The transverse-field Ising model on an 8-site fragment of the face-centred cubic lattice, at Γ = 2

With Pauli matrices on 8 sites, H = C − Γ Σ Xᵢ and C = Σ J ZᵢZⱼ over 12 bonds:
J = −1 on 1–2, 2–4, 2–5, 3–6, 4–5, 4–6, 4–7, 4–8, 5–7, 5–8, 6–7, 7–8
Bound the lowest energy E₀.

Bounds are rounded outwards (lower ones down, upper ones up), and the values g(b) are rounded down before they are summed. Errors come from the printed bounds.

C is least, −12, in 2 configurations, such as all up. So −12 − 8×2 = −28 ≤ E₀ ≤ −16, the energy with every X = 1. Give each site half of its bonds' energy, of size at most ½Σ|J|. Xᵢ anticommutes with that, so E₀ ≥ −2×√(2² + 0.5²) − 3×√(2² + 1.5²) − 2×√(2² + 2²) − √(2² + 2.5²) ≥ −20.482.

No off-diagonal element is positive, so E₀ ≥ min Hψ/ψ over configurations, for any ψ > 0 (Barta). Take ψ = r^(C/2) with r = 0.77. If flipping site i raises C by 2bᵢ, then Hψ/ψ = Σ g(bᵢ) with g(b) = −b/2 − 2×0.77ᵇ, which is at least −3.042 at b = 5, −2.704 at 4, −2.414 at 3, −2.186 at 2, −2.04 at 1, −2 at 0, −2.098 at −1, −2.374 at −2, −2.881 at −3, −3.69 at −4, −4.889 at −5. The worst configuration at each value of C:
C | configurations | down spins of the worst | Hψ/ψ
−12 | 2 | {} | g(5) + 2g(4) + 3g(3) + 2g(1) ≥ −19.772
−10 | 4 | {1} | g(5) + 2g(4) + 2g(3) + 2g(1) + g(−1) ≥ −19.456
−8 | 6 | {1,3} | g(5) + 2g(4) + g(3) + 2g(1) + 2g(−1) ≥ −19.14
−6 | 10 | {2} | g(4) + 3g(3) + g(2) + g(1) + g(−1) + g(−3) ≥ −19.151
−4 | 18 | {5} | 2g(3) + g(2) + 4g(1) + g(−4) ≥ −18.864
−2 | 42 | {4} | 2g(2) + 5g(1) + g(−5) ≥ −19.461
0 | 66 | {1,4} | 2g(2) + 3g(1) + 2g(−1) + g(−5) ≥ −19.577
2 | 62 | {1,3,4} | 2g(2) + g(1) + 4g(−1) + g(−5) ≥ −19.693
4 | 36 | {1,5,6} | 2g(1) + g(0) + 3g(−1) + g(−3) + g(−4) ≥ −18.945
6 | 10 | {1,3,4,5,7} | 2g(0) + 3g(−1) + 3g(−3) ≥ −18.937
So Barta's bound is E₀ ≥ −19.772.

The eigenvector certifies −18.54296 ≤ E₀ ≤ −18.54295. It has mean X ≈ 0.76, and weight ≈ 0.20 on the 2 minima of C. Optimized Barta and Rayleigh bounds, with sizes counted after symmetry, and errors from that upper end relative to the 2.54295 that it gains below −16:
  log ψ ∝ C (1 parameter): −19.742 (47%) and −18.426 (4.6%)
  a weight per bond (7 parameters): −19.505 (38%) and −18.440 (4.0%)
  + ZᵢZⱼ at distance 2 (12 parameters): −19.023 (19%) and −18.521 (0.86%)
  + all ZᵢZⱼ (16 parameters): −18.934 (15%) and −18.525 (0.71%)
  + any function of each bᵢ (23 parameters): −18.640 (3.8%) and −18.5416 (0.053%)
Minimizing ⟨H⟩ subject only to ⟨O†O⟩ ≥ 0 needs no enumeration. It gives −18.842 (12%; 53 moments) with O spanned by 1 and single Paulis, −18.842 (12%; 106 moments) with bond ZZ too and −18.5523 (0.37%; 540 moments, 0.3 s) with all bond strings.

The two simple lower bounds at other fields, each retuned:
Γ | anticommutation ≥ | r | Barta ≥ | E₀ ≤
0.25 | −12.23 | 0.482 | −12.36 | −12.11
1 | −14.81 | 0.652 | −14.62 | −13.74
3 | −27.27 | 0.8357 | −26.42 | −25.40
10 | −81.07 | 0.9495 | −80.65 | −80.32